Ground-state bootstrap of a tetrahedron of double wells

On the whole of ℝ⁴, with ħ = 1, H = ½(p_x² + p_y² + p_z² + p_w²) + V and
  V = −2(x² + y² + z² + w²) + (x⁴ + y⁴ + z⁴ + w⁴) + [(x − w)² + (x − y)² + (x − z)² + (y − w)² + (y − z)² + (z − w)²] − x.
Bound the ground energy E₀ on both sides.

Bounds, including derived ones, are rounded outwards (lower ones down, upper ones up). Widths, growth factors and percentages come from the printed numbers, and keep two significant digits.

Expanded, V = x⁴ + y⁴ + z⁴ + w⁴ + x² − 2xy − 2xz − 2xw + y² − 2yz − 2yw + z² − 2zw + w² − x. The ground state is invariant under (z, w) → (w, z) and (y, z) → (z, y). The partial derivatives of V are
  V_x = 4x³ + 2x − 2y − 2z − 2w − 1
  V_y = 4y³ − 2x + 2y − 2z − 2w
  V_z = 4z³ − 2x − 2y + 2z − 2w
  V_w = 4w³ − 2x − 2y − 2z + 2w
Stationarity, ⟨[H, O]⟩ = 0, gives
  O = xp_x: ⟨p_x²⟩ = 4⟨x⁴⟩ + 2⟨x²⟩ − 2⟨xy⟩ − 2⟨xz⟩ − 2⟨xw⟩ − ⟨x⟩
  O = yp_y: ⟨p_y²⟩ = 4⟨y⁴⟩ − 2⟨xy⟩ + 2⟨y²⟩ − 2⟨yz⟩ − 2⟨yw⟩
  O = p_x: 4⟨x³⟩ + 2⟨x⟩ − 2⟨y⟩ − 2⟨z⟩ − 2⟨w⟩ − 1 = 0
  O = p_y: 4⟨y³⟩ − 2⟨x⟩ + 2⟨y⟩ − 2⟨z⟩ − 2⟨w⟩ = 0
  O = xp_y − yp_x: −4⟨x³y⟩ + 4⟨xy³⟩ − 2⟨x²⟩ − 2⟨xz⟩ − 2⟨xw⟩ + 2⟨y²⟩ + 2⟨yz⟩ + 2⟨yw⟩ + ⟨y⟩ = 0
  O = xp_z − zp_x: −4⟨x³z⟩ + 4⟨xz³⟩ − 2⟨x²⟩ − 2⟨xy⟩ − 2⟨xw⟩ + 2⟨yz⟩ + 2⟨z²⟩ + 2⟨zw⟩ + ⟨z⟩ = 0
So E₀ = ⟨ε⟩, with ε = 3x⁴ + 3y⁴ + 3z⁴ + 3w⁴ + 2x² − 4xy − 4xz − 4xw + 2y² − 4yz − 4yw + 2z² − 4zw + 2w² − 1.5x.

Every state has ⟨O†O⟩ ≥ 0, and the ground state also has ⟨O†[H, O]⟩ ≥ 0, as O cannot lower its energy. For O = ∂_x + W, with a polynomial W, these are ⟨P⟩ ≥ 0 and ⟨N⟩ ≥ 0, where
  P = xV_x + W² − W_x, N = ½V_xx − 2WV_x + 0.5|∇W|², and likewise in the other variables.

From above:
  O = ∂_x + 2.9x − 0.2y − 0.2z − 0.2w: N₁ = −23.2x⁴ + 1.6x³y + 1.6x³z + 1.6x³w − 5.6x² + 12.4xy + 12.4xz + 12.4xw − 0.8y² − 1.6yz − 1.6yw − 0.8z² − 1.6zw − 0.8w² + 5.8x − 0.4y − 0.4z − 0.4w + 5.265
  O = ∂_y − 0.2x + 3y − 0.2z − 0.2w: N₂ = 1.6xy³ − 24y⁴ + 1.6y³z + 1.6y³w − 0.8x² + 12.8xy − 1.6xz − 1.6xw − 6y² + 12.8yz + 12.8yw − 0.8z² − 1.6zw − 0.8w² + 5.56
  O = ∂_z − 0.2x − 0.2y + 3z − 0.2w: N₃ = 1.6xz³ + 1.6yz³ − 24z⁴ + 1.6z³w − 0.8x² − 1.6xy + 12.8xz − 1.6xw − 0.8y² + 12.8yz − 1.6yw − 6z² + 12.8zw − 0.8w² + 5.56
  O = ∂_w − 0.2x − 0.2y − 0.2z + 3w: N₄ = 1.6xw³ + 1.6yw³ + 1.6zw³ − 24w⁴ − 0.8x² − 1.6xy − 1.6xz + 12.8xw − 0.8y² − 1.6yz + 12.8yw − 0.8z² + 12.8zw − 6w² + 5.56
  −ε − 0.17N₁ − 0.16N₂ − 0.16N₃ − 0.16N₄ − 0.05V_x + 0.03V_y + 0.03V_z + 0.03V_w = 0.944x⁴ − 0.272x³y − 0.272x³z − 0.272x³w − 0.256xy³ − 0.256xz³ − 0.256xw³ + 0.84y⁴ − 0.256y³z − 0.256y³w − 0.256yz³ − 0.256yw³ + 0.84z⁴ − 0.256z³w − 0.256zw³ + 0.84w⁴ − 0.2x³ + 0.12y³ + 0.12z³ + 0.12w³ − 0.664x² + 0.356xy + 0.356xz + 0.356xw − 0.648y² + 0.432yz + 0.432yw − 0.648z² + 0.432zw − 0.648w² + 0.234x + 0.108y + 0.108z + 0.108w − 3.51385
This is −4.4 plus a sum of squares, whose exact Gram matrix has size 15.
Hence E₀ ≤ 4.4.

Give weight 1 to x, y, z and w and weight 2 to each momentum. Both conditions, for all O up to a total weight, and stationarity, for products of two such O, form a semidefinite program in the moments. Its least and greatest ⟨H⟩ bound E₀, and its duals are checked exactly. The width between the bounds is relative to the zero-point energy, E₀ − min V ≈ 7.02.

constraints | free moments | lower | upper | width | seconds
⟨V⟩ with position moments only | 24 | −5.0373 | none | — | 0.04
weight 2, without ⟨O†[H, O]⟩ ≥ 0 | 21 | 0.23 | none | — | 0.06
weight 2 (19 operators) | 32 | 0.23 | 3.94 | 0.53 | 0.1
weight 3 (55 operators) | 107 | 1.961 | 3.28 | 0.19 | 2
weight 4 (140 operators) | 246 | 1.98413 | 2.16 | 0.025 | 53

Trial states give E₀ ≤ 2.12 (Hartree product) and E₀ ≤ 1.98467 (15 oscillator states a variable).

With constraints left out at weight 3, each bound's distance from the opposite end of the best interval, [1.98413, 1.98467], grows by the factor in brackets:

restriction | lower | upper
⟨O†O⟩ only without momenta | −1.31 (×140) | 3.73 (×1.3)
⟨O†[H, O]⟩ ≥ 0 only to weight 2, stationarity kept | 0.23 (×74) | 3.94 (×1.5)
⟨O†O⟩ only to weight 2 | 0.23 (×74) | 3.92 (×1.5)
no O of weight 3 acts on x | 1.83 (×6.5) | 3.36 (×1.1)
no O of weight 3 acts on y, z or w | 0.79 (×50) | 3.73 (×1.3)

The same constraints bound other means. The further columns are uncertified.

mean of | certified at weight 3 | a loose optimum at weight 2, without ⟨O†[H, O]⟩ ≥ 0 | Hartree product state
x | [−0.5, 0.9] | 0.078 | 0.85
y | [−0.6, 0.8] | 0.016 | 0.77
x² | [0.35, 0.87] | 1.00 | 0.87
y² | [0.39, 0.76] | 1.00 | 0.75
xy | [0.19, 0.67] | 0.82 | 0.66
zw | [0.21, 0.61] | 0.83 | 0.60
x⁴ | [0.36, 1.19] | 1.02 | 1.19
p_x² | [1.13, 1.70] | 1.08 | 1.73

The covariance of x and y is in [−0.6, 1.3], which leaves its sign open. A Gaussian with variances 0.14, 0.15, 0.15 and 0.15, centred at (0.85, 0.77, 0.77, 0.77), gives E₀ ≤ 2.196, above the best upper bound by 3.0% of the zero-point energy. The harmonic approximation min V + ½Σω, with min V ≈ −5.037 and ω ≈ 2.94, 4.04, 4.04, 4.18, gives 2.563, which is provably too high.